Temple and Schur bounds for Ni₄ as a butterfly

All 4 sites are Ni²⁺ (s = 1). H = Σ J Sᵢ·Sⱼ over 5 bonds (model values, cm⁻¹):
J = 12 on 1–3, 2–4
J = 8 on 1–4, 2–3
J = −8 on 1–2
Bound E(S), the lowest energy of total spin S, and find the ground state's spin.

Bounds are rounded outwards (lower ones down, upper ones up), and the squared elements w and the terms of Schur's sum are rounded up. Errors and differences come from the printed numbers.

With S(…) summing spins, H is H₀ = −8 S₁·S₂ + 8 S(1,2)·S(3,4) plus V = 4 S₁·S₃ + 4 S₂·S₄. If S(1,2) and S(3,4) have spins a and b, H₀ has Kambe's levels ε = −8 a(a+1) − 4 b(b+1) + 4 S(S+1) + 16. Piece by piece,
  4 S₁·S₃ ≥ −4×1×(1 + 1) = −8
  4 S₂·S₄ ≥ −4×1×(1 + 1) = −8
So V ≥ −8 − 8 = −16.

By Weyl, a sector's nth level is at least its nth ε − 16; ρ is this bound for n = 2. Its first Kambe state has ⟨H⟩ = η ≥ E, where each bond of V adds J × projection factors × the dot product of the groups it joins. V's squared elements w to other states follow from 6j symbols, and only nonzero ones are listed. Temple gives E ≥ η − Σw/(ρ − η) if η < ρ. The Schur complement gives E ≥ L if L < ρ and Σ w/(ε − 16 − L) ≤ η − L.

S = 0, 3 multiplets: (a, b) = (2, 2) at ε = −56, (1, 1) at −8, (0, 0) at 16.
  η = −56 + 4×(1/2)×(1/2)×(−6) + 4×(1/2)×(1/2)×(−6) = −68, and ρ = −24.
  To (1, 1) at −8: w = (4 + 4)²×5/12 < 26.667
  Temple: E ≥ −68 − 26.667/44 ≥ −68.607.
  Schur: L = −68.598 works, as 26.667/44.598 ≤ 0.59795 ≤ 0.598.

S = 1, 6 multiplets: (a, b) = (2, 2) at ε = −48, (2, 1) at −32, (1, 2) at −16, (1, 1) at 0, …
  η = −48 + 4×(1/2)×(1/2)×(−5) + 4×(1/2)×(1/2)×(−5) = −58, and ρ = −48.
  To (1, 1) at 0: w = (4 + 4)²×5/16 = 20
  Temple: E ≥ −58 − 20/10 ≥ −60.000.
  Schur: L = −58.471 works, as 20/42.471 ≤ 0.471 ≤ 0.471.

Diagonalization certifies −68.4808 ≤ E(0) ≤ −68.4807. Errors from that upper end, relative to η − E ≈ −68 + 68.4807 = 0.4807, with Schur and Ritz keeping the lowest Kambe states exactly:
  Weyl: ≥ −72 (732%)
  Temple: ≥ −68.607 (26%)
  1 state: ≥ −68.598 (24%), ≤ −68 (100%)
  2 states: ≥ −68.4828 (0.44%), ≤ −68.4722 (1.8%)
Second-order perturbation theory, −68 − 26.667/48 ≈ −68.556, is too low by 16% of η − E.

For other spins Weyl gives E(2) ≥ −48 from (2, 2), E(3) ≥ −24 from (2, 2), E(4) ≥ 8 from (2, 2). So S = 0 is lowest, by between −58.471 + 68.4807 = 10.0097 and −58 + 68.4808 = 10.4808 cm⁻¹.